Zero-point isotope shift between ²⁸Si¹²¹Sb and ²⁹Si¹²¹Sb

The ²Π state of ²⁸Si¹²¹Sb, not rotating and with electron spin ignored, is modelled in cm⁻¹ on the whole line by

H = −1.45429 d²/dx² + V, V = 28090y² + 1400y³ − 500y⁴ − 1700y⁵, y = 1 − e⁻ˣ < 1.

Here x = 1.4(r − 2.411) for a bond length r in Å, and the reduced mass 22.7196 u gives the kinetic coefficient K = 1.45429. V was fitted to CCSD(T)/def2-TZVPP energies from 2.17 to 2.72 Å (rms error 0.8 cm⁻¹ about its unrounded minimum) and made to keep a single well outside that range; the rounded numbers define H.

For ²⁹Si¹²¹Sb (reduced mass 23.3744 u) V is the same and K = 1.41355. With E(K) the lowest eigenvalue, bound Δ = E(1.45429) − E(1.41355), and the rms spread of r in ²⁸Si¹²¹Sb. All claims are about this model, not about experiment.

Bounds, including derived ones and any figure marked "at least", are rounded outwards (lower ones down, upper ones up). Percentages of Δ come from the printed bounds, and ⟨V⟩ is the printed upper bound less the kinetic energy.

Sturm's theorem gives V ≥ 27290y², a Morse curve, so at each K used below

E(K) ≥ √(27290K) − K/4.

This is 198.85 for ²⁸Si¹²¹Sb and 196.05 for ²⁹Si¹²¹Sb. The state exp(−px − be⁻ˣ) has kinetic energy Kp/2. For ²⁸Si¹²¹Sb, p = 138.54 and b = 139 give 100.73867 and ⟨V⟩ ≈ 101.01131, so E ≤ 201.74998, with energy variance 0.5489. For ²⁹Si¹²¹Sb, p = 140.54 and b = 141 give 99.33016 and ⟨V⟩ ≈ 99.57897, so E ≤ 198.90913, with energy variance 0.5342. From V ≥ 27200y², the next levels are at least 593.3 and 585. Temple's inequality subtracts 0.5489/391.55 and 0.5342/386.09, leaving the lower bounds 201.74857 and 198.90773.

Subtracting gives −0.1 ≤ Δ ≤ 5.7 with the Morse bound, which does not even fix the sign. But H is linear in K, so E(K) is concave, and the slope Δ/0.04074 lies between those of chords reaching a distance h further out on either side, to fictitious masses. Errors in E are then multiplied by 0.04074/h, while curvature costs more as h grows. With h = 0.7, the Morse formula gives E(2.15429) ≥ 241.92 and E(0.71355) ≥ 139.36, so

(241.92 − 201.74998)/0.7 ≤ Δ/0.04074 ≤ (198.90913 − 139.36)/0.7, or 2.3 ≤ Δ ≤ 3.5.

The table repeats this with three grades of bound on E, each also calculated at the fictitious masses. The last multiplies the trial state by a sextic in y (4 ms per mass), which gives [201.7495215, 201.7495216] and [198.9086699, 198.9086700] for the two real ones.

Δ from | Morse | Temple | Temple, 7 functions
subtraction | [−0.1, 5.7] | [2.8394, 2.8423] | [2.8408515, 2.8408517]
h = 0.7 | [2.3, 3.5] | [2.54, 3.35] | [2.54, 3.35]
h = 0.2 | [2.1, 3.6] | [2.72, 2.98] | [2.72, 2.98]
h = 0.06 | [0.7, 4.8] | [2.79, 2.90] | [2.79, 2.90]
h = 0.01 | [−10, 15] | [2.810, 2.872] | [2.815, 2.867]
h = 0.003 | [−37, 42] | [2.800, 2.881] | [2.819, 2.863]

With the Morse bound, chords at h = 0.7 narrow the width from 204% of Δ to 42%. With Temple's, subtraction (0.10% of Δ) beats the best chords (2.2%, at h = 0.01). With 7 functions, subtraction (7.0×10⁻⁶% of Δ) beats the best chords (1.5%, at h = 0.003). The table's best ends give 2.8408515 ≤ Δ ≤ 2.8408517 cm⁻¹. The harmonic rule √28090·(√1.45429 − √1.41355) = 2.8511193 is too high by at least 0.010; less the Morse term 0.04074/4 it is 2.8409343, too high by at least 8.2×10⁻⁵.

The slope dE/dK is ⟨−d²/dx²⟩. Chords to K = 1.45429 ± 0.001, with 11 functions, put it between 69.225 and 69.25, so Heisenberg's inequality gives Var x ≥ 1/(4·69.25). In the other direction, the sum rule Σₙ(Eₙ − E₀)|x₀ₙ|² = 1.45429 gives Var x ≤ 1.45429/(E₁ − E₀). From V ≥ 27200y², E₂ ≥ 985, and Lehmann's method with 10 functions proves E₁ − E₀ ≥ 401.447. Dividing by the scale 1.4 Å⁻¹, the rms spread of r in ²⁸Si¹²¹Sb lies in [4.2917, 4.2992] pm. A grid solution has 4.2956 pm, with 0.33% of the sum rule beyond n = 1 (both uncertified). The harmonic value 4.28432 pm is too low by at least 0.0073 pm.

Gaps and ratios use the printed bounds unless stated. Intermediate decimals and uncertified values are each rounded from full precision.